The first gap of a non-separable three-dimensional optical lattice, without searching the zone

An atom in the infinite continuum has H = −(∂x² + 2∂y² + 1.5∂z²) + V, of period 2π in each coordinate, with

V = −2.5 C₁ − 2.5 C₂ − 1.5 C₃ + 0.8 C₄ − 0.3 C₅
C₁ = cos x
C₂ = cos y
C₃ = cos z
C₄ = cos x cos 2y
C₅ = cos x cos y cos 2z

All quantities are dimensionless, and Eₙ(k) is the nth Bloch level. Bound Δ = min E₂(k) − max E₁(k).

Bounds are rounded outwards (lower ones down, upper ones up). Percentages and bounds on Δ come from the printed numbers.

First compare with separable potentials. For factors in [−1, 1], a product falls short of 1 by at most the sum of their shortfalls, and is at most the mean of their squares. Both bounds are exact at the origin:

−1 + cos x + cos 2y ≤ C₄ ≤ 1/2 + (1/4) cos 2x + (1/4) cos 4y
−2 + cos x + cos y + cos 2z ≤ C₅ ≤ 1/2 + (1/6) cos 2x + (1/6) cos 2y + (1/6) cos 4z
V ≥ V₋ = −0.95 − 1.7 cos x − 0.05 cos 2x − 2.5 cos y + 0.75 cos 2y − 1.5 cos z − 0.05 cos 4z
V ≤ V₊ = 1 − 2.8 cos x + 0.2 cos 2x − 2.8 cos y + 0.2 cos 4y − 1.5 cos z − 0.3 cos 2z

Their bands are sums of one-dimensional bands, whose edges are periodic or antiperiodic levels. Leaving out the constants:

axis | V₋: band 1 starts above | V₋: band 2 starts above | V₊: band 1 ends below
x | −0.866 | 0.636 | −1.607
y | −0.946 | 0.992 | −1.248
z | −0.568 | 0.892 | −0.589

So E₁ ≤ 1 − 1.607 − 1.248 − 0.589 = −2.444 and, exciting along z, E₂ ≥ −0.95 − 0.866 − 0.946 + 0.892 = −1.87. That proves Δ ≥ 0.574.

Next put walls at x, y, z = ±π. Every Bloch state is allowed by free (Neumann) walls, and every state within hard (Dirichlet) walls obeys any Bloch condition. So at all k, E₂ is at least the second free level N₂, and E₁ at most the first hard level D₁. The box's states separate by parity. Term by term V ≥ −(2.5×1 + 2.5×1 + 1.5×1 + 0.8×1 + 0.3×1) = −7.6, and subdividing the cell proves V ≥ v = −6.03.

The factor cosⁿ(x/2) vanishes on the walls, and has ⟨−∂x²⟩ = n²/(8n − 4) and ⟨cos hx⟩ = n!²/[(n − h)!(n + h)!]. The product with n = 3, 2 and 2 has kinetic energy 9/20 + 2/3 + 1/2, and ⟨C₁⟩ = 3/4, ⟨C₂⟩ = 2/3, ⟨C₃⟩ = 2/3, ⟨C₄⟩ = 1/8 and ⟨C₅⟩ = 1/12. So D₁ ≤ −2.850, which with the bound from V₋ gives Δ ≥ 0.98.

N₂ is the least of the second all-even free level and the other parities' lowest ones.

In large bases of sines and cosines, Ritz's method and a Schur complement, with V ≥ −6.03 on the omitted functions, give:

walls | first function | its energy | lowest level | second level
free | 1 | 0 | [−3.011, −3.010] | [−0.516, −0.515]
free | sin(z/2) | 1.125 | [−1.49004, −1.49003] | –
free | sin(y/2) | 1.75 | [−0.981, −0.980] | –
free | sin(x/2) | 1.5 | [−1.152, −1.151] | –
free | sin(y/2) sin(z/2) | 2.875 | [0.477, 0.478] | –
free | sin(x/2) sin(z/2) | 2.625 | [0.328, 0.329] | –
free | sin(x/2) sin(y/2) | 3.25 | [1.062, 1.063] | –
free | sin(x/2) sin(y/2) sin(z/2) | 4.375 | [2.521, 2.522] | –
hard | cos(x/2) cos(y/2) cos(z/2) | −2.125 | [−2.91831, −2.91830] | –

So N₂ ≥ −1.49004, from the sin(z/2) level, D₁ ≤ −2.91830, and Δ ≥ 1.42826. Conversely, E₂ ≤ −1.49003 at k = (0, 0, 1/2) and E₁ ≥ −2.91831 at (1/2, 1/2, 1/2), so Δ ≤ 1.42828. Reflected in the walls, a box's states are Bloch states, and here the walls lose nothing within the precision. Smaller bases, with at least one function for each level, fall short of that upper bound on Δ as follows.

kinetic energy up to | free functions | N₂ ≥ | D₁ ≤ | Δ ≥ | relative shortfall | time
1 | 9 | −5.37 | −2.12 | −3.25 | 328% | 92 ms
2.5 | 21 | −4.14 | −2.12 | −2.02 | 241% | 0.2 s
5 | 48 | −2.26 | −2.68 | 0.42 | 71% | 63 ms
10 | 115 | −1.496 | −2.906 | 1.410 | 1.3% | 74 ms
20 | 287 | −1.49016 | −2.91805 | 1.42789 | 0.027% | 0.1 s
40 | 754 | −1.49004 | −2.91830 | 1.42826 | 0.0014% | 0.3 s

Moving one pair of walls to 0 and 2π gives N₂ ≥ −3.008 and D₁ ≤ −1.065 for x; N₂ ≥ −2.965 and D₁ ≤ −0.932 for y; N₂ ≥ −2.968 and D₁ ≤ −1.435 for z. Each of these fails to separate the bands.